Five strictly correlated electrons in a harmonic wire

On a continuous line, ρ is the density of oscillator levels of unit length, occupied by 2 in n = 0, 1 in n = 1, 1 in n = 2 and 1 in n = 3. Pairs at distance d repel with w = exp(−d/2). V is the least mean repulsion of any plan, a joint distribution of the five positions with density ρ.

Bounds on the repulsion are rounded outwards (lower ones down, upper ones up), but the terms of a sum to the nearest. Gaps come from the printed numbers.

Let N(x) be the mean number to the left of x. For falling, convex w, Seidl's plan is optimal (Colombo, De Pascale and Di Marino): draw t uniformly from (0, 1), and put the electrons where N(x) = t, t + 1, t + 2, t + 3 and t + 4. It keeps the count in every interval as steady as whole numbers allow. Here the electrons' territories meet at x = −1.20, −0.35, 0.35 and 1.20.

To bound its energy, cut t into K equal slices. Since w is convex, a pair's mean repulsion in a slice is at least w at its mean distance (Jensen), and at most the chord of w there, drawn across all distances that the positions' ranges allow (w at the least, if they are unbounded). For K = 5, with the chords from unrounded positions:
t | ranges of the positions | mean positions | repulsion ≥ | ≤
0 to 0.2 | −∞ to −2.23, −1.20 to −0.99, −0.35 to −0.21, 0.35 to 0.50, 1.20 to 1.43 | −2.536, −1.093, −0.283, 0.424, 1.316 | 0.4860 + 0.3242 + 0.2276 + 0.1457 + 0.6670 + 0.4684 + 0.2998 + 0.7022 + 0.4496 + 0.6402 ≥ 4.410 | 4.687
0.2 to 0.4 | −2.23 to −1.92, −0.99 to −0.81, −0.21 to −0.07, 0.50 to 0.64, 1.43 to 1.67 | −2.062, −0.895, −0.142, 0.569, 1.550 | 0.5579 + 0.3829 + 0.2683 + 0.1643 + 0.6863 + 0.4809 + 0.2945 + 0.7008 + 0.4291 + 0.6123 ≥ 4.577 | 4.600
0.4 to 0.6 | −1.92 to −1.67, −0.81 to −0.64, −0.07 to 0.07, 0.64 to 0.81, 1.67 to 1.92 | −1.790, −0.723, 0.000, 0.723, 1.790 | 0.58655 + 0.40861 + 0.28465 + 0.16696 + 0.69663 + 0.48529 + 0.28465 + 0.69663 + 0.40861 + 0.58655 ≥ 4.605 | 4.625
0.6 to 0.8 | −1.67 to −1.43, −0.64 to −0.50, 0.07 to 0.21, 0.81 to 0.99, 1.92 to 2.23 | −1.550, −0.569, 0.142, 0.895, 2.062 | 0.6123 + 0.4291 + 0.2945 + 0.1643 + 0.7008 + 0.4809 + 0.2683 + 0.6863 + 0.3829 + 0.5579 ≥ 4.577 | 4.600
0.8 to 1 | −1.43 to −1.20, −0.50 to −0.35, 0.21 to 0.35, 0.99 to 1.20, 2.23 to ∞ | −1.316, −0.424, 0.283, 1.093, 2.536 | 0.6402 + 0.4496 + 0.2998 + 0.1457 + 0.7022 + 0.4684 + 0.2276 + 0.6670 + 0.3242 + 0.4860 ≥ 4.410 | 4.687

Averaging over the slices, with the last upper bound standing for V in gap/V:
K | V ≥ | V ≤ | gap/V | time
1 | 4.50 | 6.54 | 45% | 0.03 s
2 | 4.51 | 5.09 | 13% | 0.04 s
5 | 4.5158 | 4.6398 | 2.7% | 0.09 s
20 | 4.5187 | 4.5346 | 0.35% | 0.3 s
100 | 4.51919 | 4.52114 | 0.043% | 2 s
500 | 4.519265 | 4.519544 | 0.0062% | 7 s

The dual certificate is the Kantorovich potential u, whose slope at x is the leftward force from the other electrons when one is at x. With u(−∞) = 0, uncertified and from unrounded positions:
x | ρ | N(x) | the others | u′ | u
−3 | 0.058 | 0.013 | −1.2, −0.3, 0.4, 1.2 | 0.49 | 0.98
−2.5 | 0.29 | 0.090 | −1.1, −0.3, 0.4, 1.3 | 0.61 | 1.26
−2 | 0.70 | 0.339 | −0.9, −0.1, 0.6, 1.6 | 0.70 | 1.58
−1.5 | 0.85 | 0.743 | −0.5, 0.2, 0.9, 2.1 | 0.76 | 1.95
−1 | 1.0 | 1.189 | −2.2, −0.2, 0.5, 1.4 | 0.46 | 2.27
−0.5 | 1.4 | 1.794 | −1.4, 0.2, 1.0, 2.2 | 0.41 | 2.49
0 | 1.4 | 2.500 | −1.8, −0.7, 0.7, 1.8 | 0.00 | 2.56
0.5 | 1.4 | 3.206 | −2.2, −1.0, −0.2, 1.4 | −0.41 | 2.49
1 | 1.0 | 3.811 | −1.4, −0.5, 0.2, 2.2 | −0.46 | 2.27
1.5 | 0.85 | 4.257 | −2.1, −0.9, −0.2, 0.5 | −0.76 | 1.95
2 | 0.70 | 4.661 | −1.6, −0.6, 0.1, 0.9 | −0.70 | 1.58
2.5 | 0.29 | 4.910 | −1.3, −0.4, 0.3, 1.1 | −0.61 | 1.26
3 | 0.058 | 4.987 | −1.2, −0.4, 0.3, 1.2 | −0.49 | 0.98